Bounds at every coupling for a quadratic-plus-octic potential in five dimensions

A particle in five dimensions has H = −∇² + V with V = 4r² + gr⁸ (ħ²/2m = 1). E₀ is its lowest energy with angular momentum ℓ = 1. Enclose E₀ for every g > 0 between two values of a single function.

Bounds are rounded outwards (lower ones down, upper ones up). Percentage gaps come from the rounded numbers as printed.

Writing ψ = rYf(r), with Y a spherical harmonic, makes f a radial function in 7 dimensions, with ∇²f = f″ + 6f′/r and weight r⁶.

With s = √⟨r²⟩, the uncertainty principle puts the kinetic energy at or above 49/(4s²), and ⟨r⁸⟩ ≥ s⁸. So E₀ ≥ ε(g), the minimum of Φ(s) = gs⁸ + 4s² + 49/(4s²). Setting Φ′ = 0 gives
  g = 49/(16s¹⁰) − 1/s⁶ and ε = 3s² + 245/(16s²)
which is the global minimum, as Φ(t) − ε = (t² − s²)²[49/(4s⁴) + g(t⁶ + 2s²t⁴ + 3s⁴t²)]/t².

The state f = e^(−ar²/2) with a = 7/(2s²) saturates the first inequality, but has ⟨r⁸⟩ = 9009/(16a⁴) = 1287s⁸/343. So ε(g) ≤ E₀ ≤ ε(1287g/343), and as g → ∞ the ratio of the bounds tends to (1287/343)^(1/5) ≈ 1.30. At g = 1/10, 1 and 10, Φ is least near s = 1.229, 1.060 and 0.8702, and at 1287/343 times those couplings near 1.139, 0.9501 and 0.7690.

At three couplings, the last bounds on E₀ and their gap as a share of the kinetic energy are
g | lower | upper | numerical (uncertified) | kinetic energy (uncertified) | gap
1/10 | 14.67 | 15.70 | 15.55 | 9.21 | 11%
1 | 16.99 | 19.68 | 19.18 | 13.0 | 21%
10 | 22.4 | 27.7 | 26.6 | 19.8 | 27%